Counting the levels of the Cornell potential for bottomonium

In the continuum in three dimensions, H = −0.2∇² + V(r), in GeV and GeV⁻¹, for two quarks of mass 5, with V(r) = −0.6/r + 0.2r. For E = 1.7, 1.4 and 1, limit the number N(ℓ) of levels below E with angular momentum ℓ, and the total Σ(2ℓ + 1)N(ℓ).

Limits and their constants are rounded outwards to the digits shown (lower ones down, upper ones up), before being turned into whole counts. The tables' limits and the percentages come from the printed numbers.

In t = ln r, N(ℓ) counts the levels of −d²/dt² − q below −λ², where λ = ℓ + ½ and q = r²(E − V)/0.2. At E = 1.7, q = 3r + 8.5r² − r³, which peaks at r ≈ 5.8 and vanishes at 8.84. As q ≤ 108.25 ≤ 10.5², only ℓ ≤ 9 can count (Hardy). Each nodal interval needs its own share of ∫q₊^p dt, where q₊ = max(q, 0) (Bargmann for p = 1, otherwise Glaser–Martin–Grosse–Thirring):
∫q₊ dt ≈ 128.37, times 1/2, gives N ≤ 64.19/λ
∫q₊² dt ≈ 9229.9, times 3/16, gives N ≤ 1731/λ³
∫q₊⁴ dt ≈ 7.4270×10⁷, times 945/8192, gives N ≤ 8568000/λ⁷
∫√q₊ dt ≈ 20.075, times 2/π, gives N ≤ 12.79, as V is monotonic (Calogero–Cohn)
Solvable wells in t, with y ∝ r^b, give both limits. Morse's c + A(2y − y²) has ⌈(√A − √(λ² − c))/|b| − ½⌉ levels. A negative count means none. Interval arithmetic proves:
(a) Aimed at ℓ = 6, y = (r/5.8)² allows q ≥ −1.81 + 110(2y − y²), so N ≥ ⌈4.744 − √(λ² + 1.81)/2⌉.
(b) Aimed at ℓ = 0, y = (r/6.1)² allows q ≥ 100(2y − y²), so N ≥ ⌈4.500 − λ/2⌉.
(c) Aimed at ℓ = 0, y = (r/5.8)^(3/2) allows q ≤ 0.02 + 110(2y − y²), so N ≤ ⌈6.493 − 2√(λ² − 0.02)/3⌉.
The table has the three integral limits that depend on λ, which are to be rounded down, and the lettered ones, which are to be rounded up. Then come the range that all the limits prove, Calogero and Cohn's included, and the true N from a validated node count.
ℓ | p=1 | p=2 | p=4 | (a) | (b) | (c) | proved | N
0 | 128.4 | 13900 | 1100000000 | 4.02 | 4.25 | 6.18 | 5–7 | 6
1 | 42.8 | 513 | 502000 | 3.73 | 3.75 | 5.50 | 4–6 | 5
2 | 25.7 | 111 | 14100 | 3.32 | 3.25 | 4.83 | 4–5 | 5
3 | 18.4 | 40.4 | 1340 | 2.86 | 2.75 | 4.17 | 3–5 | 4
4 | 14.3 | 18.996 | 230 | 2.39 | 2.25 | 3.50 | 3–4 | 3
5 | 11.7 | 10.5 | 56.3 | 1.91 | 1.75 | 2.83 | 2–3 | 3
6 | 9.88 | 6.31 | 17.5 | 1.42 | 1.25 | 2.17 | 2–3 | 2
7 | 8.56 | 4.11 | 6.42 | 0.93 | 0.75 | 1.50 | 1–2 | 2
8 | 7.56 | 2.82 | 2.68 | 0.44 | 0.25 | 0.83 | 1 | 1
9 | 6.76 | 2.02 | 1.23 | −0.06 | −0.25 | 0.17 | 0–1 | 1
The total, 226, is bracketed by 5 + 12 + 20 + 21 + 27 + 22 + 26 + 15 + 17 = 165 and 7 + 18 + 25 + 35 + 36 + 33 + 39 + 30 + 17 + 19 = 259. For ℓ ≤ 9, Bargmann alone allows 1222, and all the integrals 601. Numerically, as λ rises from ½, N drops at λ ≈ 1.15, 2.78, 4.47, 6.17, 7.87 and 9.56. These have Σλ ≈ 32.00 and Σλ³ ≈ 1708, which are 50% and 99% of their Lieb–Thirring limits, 64.19 and 1731.

At E = 1.4, q = 3r + 7r² − r³, which peaks at r ≈ 4.9 and vanishes at 7.41. As q ≤ 65.13 ≤ 8.5², only ℓ ≤ 7 can count. The integrals are about 78.785, 3390.7, 9858200 and 16.036, so N ≤ 39.40/λ, 635.8/λ³, 1138000/λ⁷ and 10.21.
(a) Aimed at ℓ = 0, y = (r/4.9)² allows q ≥ 65(2y − y²), so N ≥ ⌈3.531 − λ/2⌉.
(b) Aimed at ℓ = 0, y = (r/4.9)^(3/2) allows q ≤ 0.04 + 66(2y − y²), so N ≤ ⌈4.917 − 2√(λ² − 0.04)/3⌉.
ℓ | p=1 | p=2 | p=4 | (a) | (b) | proved | N
0 | 78.8 | 5090 | 146000000 | 3.28 | 4.62 | 4–5 | 5
1 | 26.3 | 189 | 66700 | 2.78 | 3.93 | 3–4 | 4
2 | 15.8 | 40.7 | 1870 | 2.28 | 3.26 | 3–4 | 3
3 | 11.3 | 14.9 | 177 | 1.78 | 2.59 | 2–3 | 3
4 | 8.76 | 6.98 | 30.5 | 1.28 | 1.92 | 2 | 2
5 | 7.17 | 3.83 | 7.48 | 0.78 | 1.26 | 1–2 | 2
6 | 6.07 | 2.32 | 2.33 | 0.28 | 0.59 | 1 | 1
7 | 5.26 | 1.51 | 0.86 | −0.22 | −0.08 | 0 | 0
The total, 106, is bracketed by 4 + 9 + 15 + 14 + 18 + 11 + 13 = 84 and 5 + 12 + 20 + 21 + 18 + 22 + 13 = 111.

At E = 1, q = 3r + 5r² − r³, which peaks at r ≈ 3.6 and vanishes at 5.54. As q ≤ 28.95 ≤ 5.5², only ℓ ≤ 4 can count. The integrals are about 36.672, 694.18, 396860 and 11.351, so N ≤ 18.34/λ, 130.2/λ³, 45790/λ⁷ and 7.23.
(a) Aimed at ℓ = 3, y = (r/3.4)^(3/2) allows q ≥ −11.84 + 40(2y − y²), so N ≥ ⌈3.716 − 2√(λ² + 11.84)/3⌉.
(b) Aimed at ℓ = 0, y = (r/3.6)² allows q ≥ −0.06 + 29(2y − y²), so N ≥ ⌈2.192 − √(λ² + 0.06)/2⌉.
(c) Aimed at ℓ = 0, y = (r/3.6)^(3/2) allows q ≤ 0.09 + 29(2y − y²), so N ≤ ⌈3.091 − 2√(λ² − 0.09)/3⌉.
ℓ | p=1 | p=2 | p=4 | (a) | (b) | (c) | proved | N
0 | 36.7 | 1050 | 5870000 | 1.39 | 1.91 | 2.83 | 2–3 | 3
1 | 12.3 | 38.6 | 2680 | 1.21 | 1.43 | 2.12 | 2–3 | 2
2 | 7.34 | 8.34 | 75.1 | 0.88 | 0.93 | 1.44 | 1–2 | 2
3 | 5.24 | 3.04 | 7.12 | 0.44 | 0.43 | 0.77 | 1 | 1
4 | 4.08 | 1.43 | 1.23 | −0.07 | −0.07 | 0.10 | 0–1 | 1
The total, 35, is bracketed by 2 + 6 + 5 + 7 = 20 and 3 + 9 + 10 + 7 + 9 = 38.